Boundary terms in a cluster bound for the Kondo lattice model on the sawtooth chain at n = 1/3

Spin-½ electrons move on an infinite one-dimensional lattice with sites A and B in each cell. Each site i also has a localized spin ½, labelled i′. Each cell's bonds, with the far end's cell offset in brackets, are of two types:
  α (base): A–A(1), with t = 1
  β (teeth): A–B, B–A(1), with t = 0.7
Coordination numbers are 4 for A, and 2 for B.

  H = −Σ_bonds t T_ij + Σ_sites J_K S_i·S_i′,

with T_ij = Σ_σ (c†_iσ c_jσ + h.c.), n_i = n_i↑ + n_i↓ and S_i the spin at i. Here J_K = 4. There are n = 1/3 electrons per site, or 2/3 per cell, and e is the ground-state energy per site.

Take the cluster A0 B0 A1 B1, with sites numbered 1 to 4 in that order. Sites are named by position, so B1 is site B of cell 1. Which equalities between the means of equivalent operators raise its lower bound on e most, once the weights of H's own terms are optimized?

Bounds are rounded outwards (lower ones down, upper ones up). Gaps and percentages come from the printed numbers.

Averaging a ground state over the lattice's symmetries keeps its energy and gives equivalent terms equal means. So if a cluster operator h has the same total coefficient, for each type of term, as one cell of H − μ Σ n_i, then 2e − (2/3)μ = ⟨h⟩, which is at least the lowest level λ of h over all sectors of particle number and Sᶻ. Each bound has its own best μ, and a cluster's means refer to a mixture of the lowest states of h with the right density. The cluster has the bonds α 13, β 12 23 34. Equal weights give
  h = −T_13 − (7/15)(T_12 + T_23 + T_34) + 2(S_1·S_1′ + S_2·S_2′ + S_3·S_3′ + S_4·S_4′) − μ[0.5(n_1 + n_2 + n_3 + n_4)],
and e ≥ −1.53073 at μ ≈ −3.21. The largest sector has 346 states. Some of the means that should agree are (uncertified)
  S_1·S_1′ −0.262, S_3·S_3′ −0.298;
  S_2·S_2′ −0.135, S_4·S_4′ −0.190;
  T_12 0.468, T_23 0.434, T_34 0.337;
  n_1 0.402, n_3 0.458;
  n_2 0.210, n_4 0.263.
The optimized weights, at μ = −3.16, round to
  h = −T_13 − 0.25 T_12 − 0.53 T_23 − 0.62 T_34 + 1.77 S_1·S_1′ + 2.23 S_3·S_3′ + 2.32 S_2·S_2′ + 1.68 S_4·S_4′ + 1.26 n_1 + 1.9 n_3 + 1.75 n_2 + 1.41 n_4.
With 0, 1, 2, … electrons the lowest levels are about 0.00, −0.928, −0.927, −0.892, −0.30, 2.19, 4.91, 8.41, 12.64. The proved minimum gives e ≥ [−0.92802 − 3.16 × 2/3]/2 ≥ −1.51735. A separate certificate, not shown, has less rounded coefficients, and its own minimum over all particle numbers gives −1.51719.

Upper bounds come from trial states. Uncorrelated sites, filled at random so as to minimize just the on-site terms, have energy −1. A Fermi sea among frozen local spins in a tripled cell (hardly any net spin, densities that differ by up to 0.09 on equivalent sites) gives e ≤ −0.94535. Matrix-product states of bond dimension 16, 40 and 100 give e ≤ −1.39923, −1.40123 and −1.40142, the last with Sᶻ = 2/3 per cell. A gap is the distance from a lower bound to −1.40142, relative to the energy −1 + 1.40142 = 0.40142 gained over the uncorrelated sites.

If operators F and G are equivalent in the lattice, a multiple of F − G may be added to h, and the best one forces ⟨F⟩ = ⟨G⟩. We write S_ij = ½ c†_i σ c_j + h.c. (σ being the Pauli matrices). For the five types of operator whose means disagree most, among simple ones on up to three orbitals, imposing just the most violated relation gives
  S_1′·S_12 − S_3′·S_34, with mean 0.028: e ≥ −1.51636;
  S_1′·S_13 − S_3′·S_13, with mean 0.026: e ≥ −1.51557;
  S_1′·S_23 − S_3′·S_12, with mean 0.021: e ≥ −1.51666;
  S_1′·S_2 − S_3′·S_4, with mean 0.015: e ≥ −1.51627;
  S_1′·S_3 − S_1·S_3′, with mean 0.014: e ≥ −1.51657.
Each step below makes such trials and keeps the best, reoptimizing all coefficients. An arrow is a translation, and ~ another symmetry.
step | F | G | their sites | ⟨F⟩, ⟨G⟩ before | both after | lower bound | its rise as a share of the starting gap
1 | S_1′·S_13 | S_3′·S_13 | A0 A1 ~ A1 A0 | −0.338, −0.364 | −0.347 | −1.51557 | 1.4%
2 | S_1′·S_12 | S_3′·S_34 | A0 B0 → A1 B1 | −0.171, −0.222 | −0.197 | −1.51283 | 2.4%
3 | S_4′·S_34 | S_2′·S_12 | B1 A1 → B0 A0 | −0.161, −0.169 | −0.163 | −1.51245 | 0.3%
4 | n_3 S_3′·S_4′ | n_1 S_1′·S_2′ | A1 B1 → A0 B0 | 0.052, 0.035 | 0.047 | −1.51161 | 0.7%
5 | n_3 S_1′·S_3′ | n_1 S_1′·S_3′ | A1 A0 ~ A0 A1 | 0.070, 0.066 | 0.071 | −1.51143 | 0.2%
6 | S_4′·S_24 | S_2′·S_24 | B1 B0 ~ B0 B1 | −0.003, −0.015 | −0.007 | −1.51136 | 0.1%
7 | S_2·S_3′ | S_3′·S_4 | B0 A1 ~ A1 B1 | −0.024, −0.029 | −0.024 | −1.51129 | 0.1%
8 | S_1′·S_2′ | S_3′·S_4′ | A0 B0 → A1 B1 | 0.158, 0.155 | 0.158 | −1.51122 | 0.1%
9 | n_3 n_4 | n_1 n_2 | A1 B1 → A0 B0 | 0.057, 0.052 | 0.055 | −1.51111 | 0.1%
10 | S_2′·S_34 | S_4′·S_23 | B0 A1 B1 ~ B1 B0 A1 | −0.031, −0.039 | −0.037 | −1.51103 | 0.1%
11 | n_1 S_2′·S_3′ | n_3 S_1′·S_2′ | A0 B0 A1 ~ A1 A0 B0 | 0.085, 0.082 | 0.084 | −1.51097 | 0.1%
12 | n_4 T_23 | n_2 T_34 | B1 B0 A1 ~ B0 A1 B1 | 0.074, 0.071 | 0.073 | −1.51094 | 0.03%

Optimizing the weights of H's terms imposes 6 relations and gives −1.51719. Whole families (on any orbitals, primed or not), with d_i = n_i↑ n_i↓, P_ij = c†_i↑ c†_i↓ c_j↓ c_j↑ + h.c., X_ij = Σ_σ (c†_iσ c_jσ + h.c.) n_i,−σ, Y_ij = Σ_σ (c†_iσ c_jσ + h.c.)(n_i,−σ − n_j,−σ)² and R_kij = c†_k↑ c†_k↓ (c_i↓ c_j↑ + c_j↓ c_i↑) + h.c., add to that:
family | more relations | lower bound | share of that gap closed
+ S_k·S_ij | 10 | −1.51195 | 4.5%
+ n_k S_i·S_j | 28 | −1.51411 | 2.7%
+ S_i·S_j | 10 | −1.51491 | 2.0%
+ d_k S_i·S_j | 28 | −1.51593 | 1.1%
+ X_ij | 6 | −1.51696 | 0.2%
+ n_i n_j | 2 | −1.51703 | 0.1%
+ Y_ij | 2 | −1.51704 | 0.1%
+ n_k T_ij | 2 | −1.51705 | 0.1%
+ the families on up to two orbitals together | 32 | −1.51335 | 3.3%
+ the families on up to three orbitals together | 104 | −1.50988 | 6.3%
The single families' largest mismatches at the optimized weights are S_1′·S_12 −0.185 against S_3′·S_34 −0.213; n_3 S_3′·S_4′ 0.052 against n_1 S_1′·S_2′ 0.043; S_1′·S_2 −0.021 against S_3′·S_4 −0.036; d_3 S_3′·S_4′ 0.001 against d_1 S_1′·S_2′ −0.0005; X_32 0.020 against X_34 0.014; n_2 n_3 0.054 against n_1 n_2 0.046; Y_23 0.031 against Y_34 0.024; n_3 T_12 0.041 against n_1 T_23 0.034.
The families P_ij, d_i, n_i d_j, d_i d_j, R_kij and d_k T_ij, with 16 relations in all, gain next to nothing alone and have no row. The last row took 10 s from a warm start, and the twelve chosen relations reach 85% of its gain over their starting point.

The gap 0.10846 of the best bound splits among the terms of H by the difference of their uncertified means:
term | coefficient per site | mean in the bound | in the best trial state | part of the gap
S_i·S_i′ on A | 2 | −0.282 | −0.300 | −0.036
S_i·S_i′ on B | 2 | −0.159 | −0.156 | 0.006
T_ij on α bonds | −0.5 | 0.735 | 0.430 | 0.153
T_ij on β bonds | −0.7 | 0.370 | 0.392 | −0.015

Result: −1.50988 ≤ e ≤ −1.40142, a gap of 27%. The lower bound comes from adding the families on up to three orbitals together, by a separate certificate that is not shown.